How much frustration a ferromagnet on a bond-depleted checkerboard lattice survives, J = (−1, −1, J₃)

Spins 1/2 sit on an infinite checkerboard lattice with 1/6 of its bonds removed. Its 2D cell has four sites (A1 to A4), and A2(0,1) is A2 shifted by (0,1) cells. Each cell's ten bonds form three symmetry classes:
class 1, J₁ = −1: A1–A2(0,1), A1–A3(1,0), A2–A4(1,0), A3–A4(0,1) (making squares)
class 2, J₂ = −1: A1–A2, A1–A3, A2–A4, A3–A4 (making squares)
class 3, J₃ > 0: A1–A4, A2–A3 (making dimers)
H = Σ J Sᵢ·Sⱼ counts each bond once, with ħ = 1. Bound J₃*, the largest J₃ at which the fully polarized state is a ground state.

Bounds are rounded outwards (lower ones down, upper ones up). Gaps and percentages come from the printed bounds.

Let p₁, p₂, p₃ average the singlet projector Π = 1/4 − S·S by class. A cell's energy exceeds the polarized state's by 4p₁ + 4p₂ − 2J₃p₃. Three spins obey aΠ₁₂ + bΠ₂₃ ≥ Π₁₃/(1/a + 1/b) for a, b > 0, like conductances in series. The path A1–A3–A4 spans a class-3 bond. Sharing each ferromagnetic coupling among that path's symmetry copies gives 1 to each of its two class-2 bonds. So J₃* ≥ 1/(2 × 1) = 1/2.

To test magnons of long wavelength, tilt the spins by small angles proportional to u = 0, 1, 0, 1 on A1, A2, A3, A4, growing by 0 and −1 per cell along the axes. A bond's Π is then proportional to (Δu)², and by class Σ(Δu)² is 0, 2 × 1² = 2 and 2 × 1² = 2. So J₃* ≤ 2/2 = 1.

Each of these optimized states lies below the polarized one for J₃ over its entry, by interval arithmetic.
state | J₃* ≤
two magnons over 3000 nearby relative positions, with Bloch phases (0°, 0°) per cell | 0.911
three magnons over 9000 nearby relative positions, with Bloch phases (180°, 0°) per cell | 0.935
four magnons over 12000 nearby relative positions, with Bloch phases (0°, 0°) per cell | 0.944
eight unentangled spins, repeated by (1,0) (0,2), with p₃ = 0.50 | 1.001
one 16-site cluster, repeated by (2,0) (0,2), with p₃ = 0.75 | 0.795
one 16-site cluster joined by three 4-site gates, repeated by (2,0) (1,−2), with p₃ = 0.75 | 0.795

Spread the coefficients of 4p₁ + 4p₂ − 2J₃p₃ over a cluster to make an operator W, perhaps with added terms whose weights cancel over equivalent places. If W ≥ 0, then summing its symmetry copies shows that no state lies below the polarized one, so J₃* ≥ J₃. Here are six of 50 clusters tried with tuned weights, each the best trade-off of bound and simplicity in its size range, except V, picked as a weaker contrast:
I, A1 with its five neighbours: A1, A4, A2, A3, A2(0,1), A3(1,0)
II, a class-2 bond with its six neighbours: A1, A2, A3, A4, A3(1,0), A4(1,0), A1(0,−1), A2(0,1)
III, a square with seven of its eight neighbours: A1, A2, A4(1,0), A3(1,0), A1(1,0), A2(1,0), A3, A4, A1(0,−1), A3(1,−1), A2(0,1)
IV, a class-1 bond with its eight neighbours and two further sites: A1, A2(0,1), A3, A4(0,1), A2, A1(0,1), A4, A3(0,1), A3(1,0), A4(1,1), A4(1,0), A3(1,1)
V, a tetrahedron with its eight neighbours: A1, A2, A3, A4, A1(−1,0), A1(0,−1), A2(−1,0), A2(0,1), A3(1,0), A3(0,−1), A4(1,0), A4(0,1)
VI, a class-2 bond with its six neighbours and six further sites: A1, A2, A3, A4, A3(1,0), A4(1,0), A1(0,−1), A2(0,1), A3(0,−1), A4(0,1), A1(0,1), A2(0,−1), A3(0,1), A4(0,−1)
The table has the best J₃ at which a search by Newton's method certified each, to 0.001, with the number of free weights in brackets.
cluster | sites | equal weights | tuned weights | added pair terms | added four-site terms | gap relative to 0.795 | seconds
I | 6 | 0.585 | 0.633 (2) | none free | none free | 20% | 0.3
II | 8 | 0.540 | 0.647 (4) | 0.647 (7) | 0.654 (27) | 18% | 0.8
III | 11 | 0.650 | 0.671 (15) | 0.678 (42) | not run | 15% | 13
IV | 12 | 0.559 | 0.680 (9) | 0.683 (22) | not run | 14% | 6
V | 12 | 0.469 | 0.655 (1) | none free | not run | 18% | 1
VI | 14 | 0.611 | 0.686 (11) | 0.687 (29) | not run | 14% | 32

At J₃ = 0.68, number the sites of VI from 1 to 14 and share out these weights evenly:
Π, class 1, total 4: 0.8 over 1–5, 2–6; 1.5 over 1–8, 2–7; 1.7 over 3–10, 4–9
Π, class 2, total 4: 0.7 over 1–2; 1.4 over 1–3, 2–4; 0.7 over 3–4; 0 over 5–6; 0.4 over 7–9, 8–10; 0.3 over 7–12, 8–11; 0.3 over 9–14, 10–13; 0.2 over 11–13, 12–14
Π, class 3, total −1.36: −0.96 over 1–4, 2–3; −0.2 over 7–14, 8–13; −0.2 over 9–12, 10–11
Interval Cholesky factorization proves W ≥ 0.0044 outside the polarized multiplet, where it vanishes, so J₃* ≥ 0.68. The table's 0.686 comes from a separate certificate at that J₃, with the weights tuned to seven decimals.

The best lower bound is the table's entry for VI with added pair terms, whose certificate isn't printed. So 0.687 ≤ J₃* ≤ 0.795. Cluster VI closes 63% of the distance from 0.5 to 0.795. The softest single magnon found would put the threshold at 1.000, which the state of one 16-site cluster proves too high by at least 0.205.